Entropy of a five-state model with exclusions on the square lattice

Each site of the infinite square lattice is in one of the states a, b, c, d, e. Nearest neighbours must form one of the pairs ab, ac, ad, be, in either order. All allowed configurations have weight 1. Bound κ = lim Z^(1/N), where Z sums these weights on a rectangle of N sites with free boundaries. The entropy per site is ln κ.

Bounds are rounded outwards (lower ones down, upper ones up). Gaps and percentages come from the printed numbers.

Let λₙ and μₙ be the growth factors of Z per row on an open strip and on a cylinder, with rows of n sites. Building Z column by column instead uses a matrix S that is symmetric, because the weights are mirror symmetric. Rayleigh's principle for S, with half of a strip as trial vector, gives κ^(n−m) ≥ λₙ/λₘ for odd m < n, and tr Sⁿ gives κⁿ ≤ μₙ for even n (Calkin–Wilf).

Each growth factor is the top eigenvalue of a transfer matrix T. Rows equivalent under spatial symmetry or exchanging c with d form one class, as do those joined by a slash, which continue alike. Entry (i, j) sums the weights of all rows of class j that can follow one of class i. Rows that are forbidden, or that nothing can follow, are left out.

Strip of 1, on a, b, c, e: T = [0 1 2 0; 1 0 0 1; 1 0 0 0; 0 1 0 0] has the characteristic factor x⁴ − 4x² + 2, so λ₁ ≈ 1.8478.
Strip of 2, on ab, ac, be: T = [1 2 1; 1 2 0; 1 0 1] has the characteristic factor x³ − 4x² + 2x + 2, so λ₂ ≈ 3.1701. Closing it changes nothing, so μ₂ = λ₂.
Strip of 3, on aba, abe, aca, bab, bac, beb, cac/cad, ebe: T = [0 0 0 1 4 1 4 0; 0 0 0 1 2 1 0 0; 0 0 0 1 4 0 4 0; 1 2 2 0 0 0 0 1; 1 1 2 0 0 0 0 0; 1 2 0 0 0 0 0 1; 1 0 2 0 0 0 0 0; 0 0 0 1 0 1 0 0] maps (47, 19, 44, 33, 28, 17, 24, 9) to (258, 106, 241, 182, 154, 94, 135, 50), so 241/44 ≤ λ₃ ≤ 135/24. Numerically, λ₃ ≈ 5.5196.
Strip of 4, on abab, abac, abeb, acab, acac/acad, babe, bebe, cabe: T = [1 2 1 2 4 1 1 2; 1 2 1 2 4 0 0 0; 1 2 1 0 0 1 1 2; 1 2 0 2 4 1 0 2; 1 2 0 2 4 0 0 0; 1 0 1 2 0 1 1 0; 1 0 1 0 0 1 1 0; 1 0 1 2 0 0 0 0] maps (41, 35, 19, 38, 33, 17, 9, 14) to (392, 338, 184, 364, 319, 162, 86, 136), so 162/17 ≤ λ₄ ≤ 136/14. Numerically, λ₄ ≈ 9.6287.
Cylinder of 4, on abab, abac, abeb, acac/acad, bebe: T = [1 4 2 4 1; 1 4 1 4 0; 1 2 2 0 1; 1 4 0 4 0; 1 0 2 0 1] has the characteristic factor x³ − 8x² − 12x − 4, so μ₄ ≈ 9.3319.

Each eigenvalue lies between a Rayleigh quotient and the largest ratio (Tv)ᵢ/vᵢ of a positive vector (Collatz–Wielandt), and what follows uses those enclosures unrounded, or the exact values. The table takes the best m, and gives the least gap so far in ln κ over the entropy, Δ ≈ 0.558 per site.
n | m | κ ≥ | κ ≤ | gap/Δ | time
2 | 1 | 1.7156 | 1.7805 | 6.7% | <0.01 s
3 | 1 | 1.7283 | – | 5.3% | <0.01 s
4 | 3 | 1.7444 | 1.7479 | 0.36% | 0.01 s
5 | 3 | 1.7452 | – | 0.28% | <0.01 s
6 | 5 | 1.74641 | 1.74671 | 0.031% | 0.3 s
7 | 5 | 1.74649 | – | 0.023% | 0.3 s
8 | 7 | 1.7466165 | 1.7466448 | 0.0029% | 12 s

Parity matters here: μ₃ = 0. The trial vector may also weight the states a, b, c, d, e along each side of the strip: (2, 1, 1, 1, 1) lifts √(λ₃/λ₁) from 1.72834 to 1.74622, and (2, 1, 1, 1, 1) lifts √(λ₅/λ₃) from 1.7452090 to 1.7466358.

Altogether 1.7466358 ≤ κ ≤ 1.7466448, so 0.5576915 ≤ ln κ ≤ 0.5576967. Averaging each interaction independently, like Pauling, gives κ ≈ 5 × (8/25)² = 0.51200, whose logarithm lies 220% of Δ below the lower bound.